From DQ towards DQG, one inequality at a time: FSC⁻ with C–S–F at 180°, (6e, 6o)

The model geometry is Cs, with these bond lengths in Å: C–S 1.54; S–F 2.01. Angle: F–S–C 125°. From there the angle C–S–F is set to 180°. H is the Coulomb Hamiltonian of 6 electrons in the 6 natural orbitals of a ¹A′ CASSCF/cc-pVDZ solution, with 13 inner orbitals (11 a′, 2 a″) kept full. This finite model is defined by its integrals in double precision, and its lower bounds say nothing about the continuum.

Orbitals (Cs labels; main atomic weights):
1 (a′): σ(C–S); S 3p 45%, C 2p 31%
2 (a′), 3 (a″): π(C–S); S 3p 65%, C 2p 33%
4 (a′), 5 (a″): π*(C–S); C 2p 62%, S 3p 32%
6 (a′): σ*(C–S); S 3p 43%, C 2p 21%

The determinant Φ with occupations |222000⟩ lies at −534.7136 hartree. E is H's lowest singlet eigenvalue, in millihartree (mEh) from there, and −E will be called the correlation energy. Starting from the DQ lower bound, how much does each short violated inequality of type G buy?

Energy bounds are rounded outwards (lower ones down, upper ones up). The gaps and percentages that follow come from the printed numbers.

⟨H⟩ is linear in the one- and two-electron density matrices (the moments), so its minimum under conditions that every state obeys is a lower bound, here certified in interval arithmetic. The minimizing moments are called the optimum. With annihilators a, occupations n = a†a and their total N, ⟨B†B⟩ ≥ 0 for any linear combination B of monomials aa (D), a†a† (Q) or a†a (G). The moments are spin-invariant, and obey the sum rules ⟨X(N − 6)⟩ = ⟨XS_z⟩ = 0 for X = 1 or a†a.

Full CI (95 ¹A′ functions) gives a state Ψ with the leading weights |222000⟩ 0.929, |211110⟩ 0.018, |202200⟩ 0.013, |220020⟩ 0.013, |112101⟩ 0.0076, |121011⟩ 0.0076 and occupations 1.968, 1.942, 1.942, 0.061, 0.061, 0.025. Ψ proves E ≤ −95.06 and is numerically exact, so a lower bound's gap to that is its own slack. DQ gives E ≥ −561.3, a gap of 490% of the correlation energy, and DQG gives E ≥ −99.27 (4.4%, in 0.09 s). Each step below finds a few monomials that expose a violation in the last optimum, imposes the condition on all their combinations (a small block of its matrix), and minimizes again. Progress is given as a share of the way from DQ to DQG. Moments are uncertified, and those of the DQ optimum include the occupations 1.732, 1.726, 1.726, 0.274, 0.274, 0.268.

Step 1. The optimum violates G on orbitals 1 [σ(C–S)], 2 [π(C–S)], 4 [π*(C–S)] and 6 [σ*(C–S)]. Take B₁ = a†₆↓a₁↓, B₂ = a†₄↑a₂↑ and B₃ = a†₁↑a₆↑.
rounded mean of | Ψ | DQ
B₁†B₁ = n₁↓(1−n₆↓) = n₁↓ − n₁↓n₆↓ | 0.983 | 0.866
B₂†B₂ = n₂↑(1−n₄↑) = n₂↑ − n₂↑n₄↑ | 0.968 | 0.863
B₃†B₃ = (1−n₁↑)n₆↑ = n₆↑ − n₁↑n₆↑ | 0.012 | 0.134
B₁†B₂ = a†₁↓a₆↓a†₄↑a₂↑ = −a†₁↓a†₄↑a₆↓a₂↑ | 0.012 | 0.001
B₁†B₃ = a†₁↓a₆↓a†₁↑a₆↑ = a†₁↑a†₁↓a₆↓a₆↑ | −0.061 | −0.370
B₂†B₃ = a†₂↑a₄↑a†₁↑a₆↑ = −a†₁↑a†₂↑a₆↑a₄↑ | −0.040 | −0.340
For B = B₁ + B₂ + 2B₃, the last column gives ⟨B†B⟩ = 0.866 + 0.863 + 4×0.134 + 2×0.001 − 4×0.370 − 4×0.340 = −0.573, against 1.619 in Ψ. Then E ≥ −533.6, up by 27.7, and 6.0% of the way.

Step 2. The optimum violates G on orbitals 1 [σ(C–S)], 2, 3 [π(C–S)], 4, 5 [π*(C–S)] and 6 [σ*(C–S)]. Take B₁ = a†₅↓a₃↓, B₂ = a†₁↑a₆↑ and B₃ = a†₂↑a₄↑.
rounded mean of | Ψ | after step 1
B₁†B₁ = n₃↓(1−n₅↓) = n₃↓ − n₃↓n₅↓ | 0.968 | 0.851
B₂†B₂ = (1−n₁↑)n₆↑ = n₆↑ − n₁↑n₆↑ | 0.012 | 0.125
B₃†B₃ = (1−n₂↑)n₄↑ = n₄↑ − n₂↑n₄↑ | 0.028 | 0.123
B₁†B₂ = a†₃↓a₅↓a†₁↑a₆↑ = −a†₁↑a†₃↓a₆↑a₅↓ | −0.050 | −0.381
B₁†B₃ = a†₃↓a₅↓a†₂↑a₄↑ = a†₂↑a†₃↓a₅↓a₄↑ | −0.077 | −0.319
B₂†B₃ = a†₆↑a₁↑a†₂↑a₄↑ = −a†₂↑a†₆↑a₄↑a₁↑ | 0.015 | −0.029
For B = B₁ + B₂ + B₃, the last column gives ⟨B†B⟩ = 0.851 + 0.125 + 0.123 − 2×0.381 − 2×0.319 − 2×0.029 = −0.359, against 0.784 in Ψ. Then E ≥ −503.7, up by 29.9, and 12% of the way.

Step 3. The optimum violates G on orbitals 1 [σ(C–S)], 2, 3 [π(C–S)], 4, 5 [π*(C–S)] and 6 [σ*(C–S)]. Take B₁ = a†₄↓a₂↓, B₂ = a†₃↓a₅↓ and B₃ = a†₁↑a₆↑.
rounded mean of | Ψ | after step 2
B₁†B₁ = n₂↓(1−n₄↓) = n₂↓ − n₂↓n₄↓ | 0.968 | 0.854
B₂†B₂ = (1−n₃↓)n₅↓ = n₅↓ − n₃↓n₅↓ | 0.028 | 0.144
B₃†B₃ = (1−n₁↑)n₆↑ = n₆↑ − n₁↑n₆↑ | 0.012 | 0.132
B₁†B₂ = a†₂↓a₄↓a†₃↓a₅↓ = a†₂↓a†₃↓a₅↓a₄↓ | −0.051 | −0.342
B₁†B₃ = a†₂↓a₄↓a†₁↑a₆↑ = −a†₁↑a†₂↓a₆↑a₄↓ | −0.050 | −0.402
B₂†B₃ = a†₅↓a₃↓a†₁↑a₆↑ = −a†₁↑a†₅↓a₆↑a₃↓ | 0.012 | −0.087
For B = B₁ + B₂ + B₃, the last column gives ⟨B†B⟩ = 0.854 + 0.144 + 0.132 − 2×0.342 − 2×0.402 − 2×0.087 = −0.532, against 0.830 in Ψ. Then E ≥ −465.7, up by 38.0, and 21% of the way.

Step 4. The optimum violates G on orbitals 1 [σ(C–S)], 2 [π(C–S)], 4 [π*(C–S)] and 6 [σ*(C–S)]. Take B₁ = a†₂↑a₁↑ and B₂ = a†₄↓a₆↓.
rounded mean of | Ψ | after step 3
B₁†B₁ = n₁↑(1−n₂↑) = n₁↑ − n₁↑n₂↑ | 0.027 | 0.056
B₂†B₂ = (1−n₄↓)n₆↓ = n₆↓ − n₄↓n₆↓ | 0.010 | 0.021
B₁†B₂ = a†₁↑a₂↑a†₄↓a₆↓ = a†₁↑a†₄↓a₆↓a₂↑ | −0.002 | −0.147
In the last column the cross term's size exceeds the Cauchy–Schwarz limit √(0.056×0.021) = 0.034. For B = B₁ + B₂, ⟨B†B⟩ = 0.056 + 0.021 − 2×0.147 = −0.217, against 0.033 in Ψ. Then E ≥ −456.7, up by 9.0, and 23% of the way.

Step 5. The optimum violates G on orbital 5 [π*(C–S)]. For B = a†₅↑a₅↓, B†B = (1−n₅↑)n₅↓ = n₅↓ − n₅↑n₅↓ has the mean 0.013 in Ψ, but −0.070 in that optimum. Then E ≥ −451.8, up by 4.9, and 24% of the way.

Step 6. The optimum violates G on orbitals 1 [σ(C–S)], 2, 3 [π(C–S)], 4, 5 [π*(C–S)] and 6 [σ*(C–S)]. Take B₁ = a†₆↓a₁↓, B₂ = a†₃↓a₅↓ and B₃ = a†₂↑a₄↑.
rounded mean of | Ψ | after step 5
B₁†B₁ = n₁↓(1−n₆↓) = n₁↓ − n₁↓n₆↓ | 0.983 | 0.880
B₂†B₂ = (1−n₃↓)n₅↓ = n₅↓ − n₃↓n₅↓ | 0.028 | 0.148
B₃†B₃ = (1−n₂↑)n₄↑ = n₄↑ − n₂↑n₄↑ | 0.028 | 0.136
B₁†B₂ = a†₁↓a₆↓a†₃↓a₅↓ = −a†₁↓a†₃↓a₆↓a₅↓ | −0.040 | −0.341
B₁†B₃ = a†₁↓a₆↓a†₂↑a₄↑ = −a†₁↓a†₂↑a₆↓a₄↑ | −0.050 | −0.238
B₂†B₃ = a†₅↓a₃↓a†₂↑a₄↑ = −a†₂↑a†₅↓a₄↑a₃↓ | 0.016 | −0.104
For B = B₁ + 2B₂ + 2B₃, the last column gives ⟨B†B⟩ = 0.880 + 4×0.148 + 4×0.136 − 4×0.341 − 4×0.238 − 8×0.104 = −1.132, against 0.975 in Ψ. Then E ≥ −443.1, up by 8.7, and 26% of the way.

Step 7. The optimum violates G on orbitals 2, 3 [π(C–S)] and 4, 5 [π*(C–S)]. Take B₁ = a†₄↓a₂↓, B₂ = a†₃↑a₅↑ and B₃ = a†₂↑a₄↑.
rounded mean of | Ψ | after step 6
B₁†B₁ = n₂↓(1−n₄↓) = n₂↓ − n₂↓n₄↓ | 0.968 | 0.835
B₂†B₂ = (1−n₃↑)n₅↑ = n₅↑ − n₃↑n₅↑ | 0.028 | 0.168
B₃†B₃ = (1−n₂↑)n₄↑ = n₄↑ − n₂↑n₄↑ | 0.028 | 0.165
B₁†B₂ = a†₂↓a₄↓a†₃↑a₅↑ = a†₂↓a†₃↑a₅↑a₄↓ | −0.077 | −0.231
B₁†B₃ = a†₂↓a₄↓a†₂↑a₄↑ = a†₂↑a†₂↓a₄↓a₄↑ | −0.118 | −0.387
B₂†B₃ = a†₅↑a₃↑a†₂↑a₄↑ = −a†₂↑a†₅↑a₄↑a₃↑ | 0.022 | −0.086
For B = B₁ + B₂ + B₃, the last column gives ⟨B†B⟩ = 0.835 + 0.168 + 0.165 − 2×0.231 − 2×0.387 − 2×0.086 = −0.240, against 0.678 in Ψ. Then E ≥ −428.9, up by 14.2, and 29% of the way.

Step 8. The optimum violates G on orbitals 2, 3 [π(C–S)] and 4, 5 [π*(C–S)]. Take B₁ = a†₅↑a₃↑, B₂ = a†₃↓a₅↓ and B₃ = a†₂↑a₄↑.
rounded mean of | Ψ | after step 7
B₁†B₁ = n₃↑(1−n₅↑) = n₃↑ − n₃↑n₅↑ | 0.968 | 0.816
B₂†B₂ = (1−n₃↓)n₅↓ = n₅↓ − n₃↓n₅↓ | 0.028 | 0.184
B₃†B₃ = (1−n₂↑)n₄↑ = n₄↑ − n₂↑n₄↑ | 0.028 | 0.171
B₁†B₂ = a†₃↑a₅↑a†₃↓a₅↓ = a†₃↑a†₃↓a₅↓a₅↑ | −0.118 | −0.383
B₁†B₃ = a†₃↑a₅↑a†₂↑a₄↑ = a†₂↑a†₃↑a₅↑a₄↑ | −0.051 | −0.293
B₂†B₃ = a†₅↓a₃↓a†₂↑a₄↑ = −a†₂↑a†₅↓a₄↑a₃↓ | 0.016 | −0.069
For B = B₁ + B₂ + B₃, the last column gives ⟨B†B⟩ = 0.816 + 0.184 + 0.171 − 2×0.383 − 2×0.293 − 2×0.069 = −0.319, against 0.718 in Ψ. Then E ≥ −412.3, up by 16.6, and 32% of the way.

Step 9. The optimum violates G on orbitals 5 [π*(C–S)] and 6 [σ*(C–S)]. Take B₁ = a†₆↓a₅↓ and B₂ = a†₅↑a₆↑.
rounded mean of | Ψ | after step 8
B₁†B₁ = n₅↓(1−n₆↓) = n₅↓ − n₅↓n₆↓ | 0.028 | 0.027
B₂†B₂ = (1−n₅↑)n₆↑ = n₆↑ − n₅↑n₆↑ | 0.010 | 0.004
B₁†B₂ = a†₅↓a₆↓a†₅↑a₆↑ = a†₅↑a†₅↓a₆↓a₆↑ | 0.004 | 0.092
In the last column the cross term's size exceeds the Cauchy–Schwarz limit √(0.027×0.004) = 0.010. For B = B₁ − B₂, ⟨B†B⟩ = 0.027 + 0.004 − 2×0.092 = −0.153, against 0.030 in Ψ. Then E ≥ −409.5, up by 2.8, and 33% of the way.

Step 10. The optimum violates G on orbitals 1 [σ(C–S)], 3 [π(C–S)], 5 [π*(C–S)] and 6 [σ*(C–S)]. Take B₁ = a†₅↑a₃↑, B₂ = a†₃↓a₅↓ and B₃ = a†₁↑a₆↑.
rounded mean of | Ψ | after step 9
B₁†B₁ = n₃↑(1−n₅↑) = n₃↑ − n₃↑n₅↑ | 0.968 | 0.875
B₂†B₂ = (1−n₃↓)n₅↓ = n₅↓ − n₃↓n₅↓ | 0.028 | 0.125
B₃†B₃ = (1−n₁↑)n₆↑ = n₆↑ − n₁↑n₆↑ | 0.012 | 0.101
B₁†B₂ = a†₃↑a₅↑a†₃↓a₅↓ = a†₃↑a†₃↓a₅↓a₅↑ | −0.118 | −0.289
B₁†B₃ = a†₃↑a₅↑a†₁↑a₆↑ = −a†₁↑a†₃↑a₆↑a₅↑ | −0.040 | −0.289
B₂†B₃ = a†₅↓a₃↓a†₁↑a₆↑ = −a†₁↑a†₅↓a₆↑a₃↓ | 0.012 | −0.001
For B = B₁ + 2B₂ + 2B₃, the last column gives ⟨B†B⟩ = 0.875 + 4×0.125 + 4×0.101 − 4×0.289 − 4×0.289 − 8×0.001 = −0.541, against 0.592 in Ψ. Then E ≥ −400.5, up by 9.0, and 35% of the way.

Some later steps, taken in the same way:
step | type | the block's lowest eigenvalue | E ≥ | of the way | gap over −E
15 | G | −0.038 | −384.5 | 38% | 304%
20 | G | −0.014 | −376.8 | 40% | 296%
30 | G | −0.017 | −367.9 | 42% | 287%
40 | G | −0.0050 | −364.1 | 43% | 283%

At step 10, withdrawing the block of step 1, 2, 3, 4, 5, 6, 7, 8, 9 or 10 would cost 36.7, 63.8, 25.6, 6.6, under 0.1, 5.3, 16.4, 8.1, 0.7 or 9.0 mEh. After step 40, the whole matrix still has an eigenvalue of −0.80 in G.